One electron on the bare nuclei of allene

The 7 nuclei of C₃H₄ are fixed by this idealized Z-matrix, in bohr and degrees:
C1
C2 C1 2.45
C3 C2 2.45 C1 180
H4 C1 2.05 C2 121
H5 C1 2.05 C2 121 H4 180
H6 C3 2.05 C2 121 H4 90
H7 C3 2.05 C2 121 H6 180
One nonrelativistic electron in ℝ³ has H = −½Δ − Σ Zᵢ/rᵢ in atomic units. We enclose the deepest levels of this ion, C₃H₄²¹⁺.

Bounds are rounded outwards (lower ones down, upper ones up). Percentages come from the printed numbers.

Near a nucleus Z, the other 6 attract by Φ + U₁ + U₂ + …, where the multipole Uₗ has the angular mean square (Mₗrˡ)²/(2l+1), so M₁ is the field. Its 1s level should be near e = −Z²/2 − Φ. Distances are shown rounded, but all sums use them unrounded.
C1 and C3: Φ = 6/2.45 + 6/4.9 + 2×1/2.05 + 2×1/6.21 ≈ 4.971, so e ≈ −22.971. The fields at C1, 1.0 from C2, 0.25 from C3, 0.24 from H4, 0.24 from H5 and 2 more, combine to M₁ = 1.05; M₂ = 0.466 and M₃ = 0.242.
C2: Φ = 2×6/2.45 + 4×1/3.92 ≈ 5.918, so e ≈ −23.918. The fields, 1.0 from C1, 1.0 from C3, 0.065 from H4, 0.065 from H5 and 2 more, combine to M₁ = 0; M₂ = 0.862 and M₃ = 0.0059.

Cutting space into disjoint balls and their exterior, with Neumann conditions, lowers every level. For a nucleus alone in a ball of radius d, the slopes of hydrogen's regular s and p solutions at Zd give floors, in units of Z²: C (d = 0.9) has its first two levels above −0.504×36 and −0.183×36; H (d = 0.6) has no level under −2.557. In C2's ball the others attract by at most Σ Z/(distance − 0.9) ≈ 2×6/1.55 + 4×1/3.02, which rounds up to 9.1. The exterior's potential is harmonic, so it is lowest on some ball's surface. For each ball, here are that attraction, the floors under its first two levels, and the floor under the potential on its surface.
ball | others | first | second | surface
C1, C3 | 7.5 | −25.7 | −14.1 | −14.2
C2 | 9.1 | −27.3 | −15.7 | −15.8
H4 (the worst H) | 7.7 | −10.3 | – | −9.4
So at most 3 levels lie under ρ = −15.8, set by C2's surface, and the ground energy is at least −27.3, against −242 for the united atom.

With that count, Temple's lower bound lies about σ²/(−15.8 − e) under the energy of a trial function with variance σ². A plain 1s has σ² ≈ M₁²/Z² + 9M₂²/2Z⁴ + 45M₃²/Z⁶. The factor 1 + Σ Uₗ(1/(lZ²) + r/((l+1)Z)), over l ≤ L, cancels those multipoles and gains about 9M₁²/4Z⁴ + 15M₂²/2Z⁶ + 525M₃²/8Z⁸.
C1 and C3: σ² ≈ 1.05²/36 + 0.466²/288 + 0.242²/1037 ≈ 0.031, and with every remainder bounded it is at most 0.032, costing 0.032/7.17 = 0.0045. Polarizing gains 0.0019 + 3.5×10⁻⁵ + 2.3×10⁻⁶, and leaves σ² ≤ 0.0012, 0.00014, 5.9×10⁻⁵ for L = 1, 2, 3.
C2: σ² ≈ 0²/36 + 0.862²/288 + 0.0059²/1037 ≈ 0.0026, and with every remainder bounded it is at most 0.0027, costing 0.0027/8.12 = 0.00033. Polarizing gains 0 + 0.00012 + 1.4×10⁻⁹, and leaves σ² ≤ 0.0027, 2.1×10⁻⁵, 2.1×10⁻⁵ for L = 1, 2, 3.

Lehmann's method treats the 3 functions together: if (H−λ)(H−ρ) is negative on the span of m of them, m levels lie between λ and ρ. Terms between sites are bounded by Cauchy–Schwarz. This and Ritz's upper bounds take 0.3 s of interval arithmetic. The table has each level's enclosure without polarization, its widths before rounding as L grows, and the best enclosure.
level | near | L=0 | widths at L=1, 2, 3 | best | width/Φ
1 | C2 | [−23.91830, −23.91796] | 0.0003, 5×10⁻⁶, 5×10⁻⁶ | [−23.918090, −23.918084] | 0.0001%
2 | C1/C3 | [−22.9757, −22.9711] | 0.0002, 2×10⁻⁵, 1×10⁻⁵ | [−22.97316, −22.97313] | 0.0006%
3 | C1/C3 | [−22.9757, −22.9711] | 0.0002, 3×10⁻⁵, 1×10⁻⁵ | [−22.97316, −22.97313] | 0.0006%

C1 and C3, 4.9 apart, have an element of H − e of at most 2×10⁻⁶ between their functions. Levels 2 and 3 aren't resolved, and differ by at most 3.0×10⁻⁵. The C levels spread over at least 0.944, from C2 up to C1/C3. To more digits C2's e is in [−23.9179640, −23.9179639], so level 1 lies between 0.000120 and 0.000127 below it. The balls' −27.3 was 14% too low.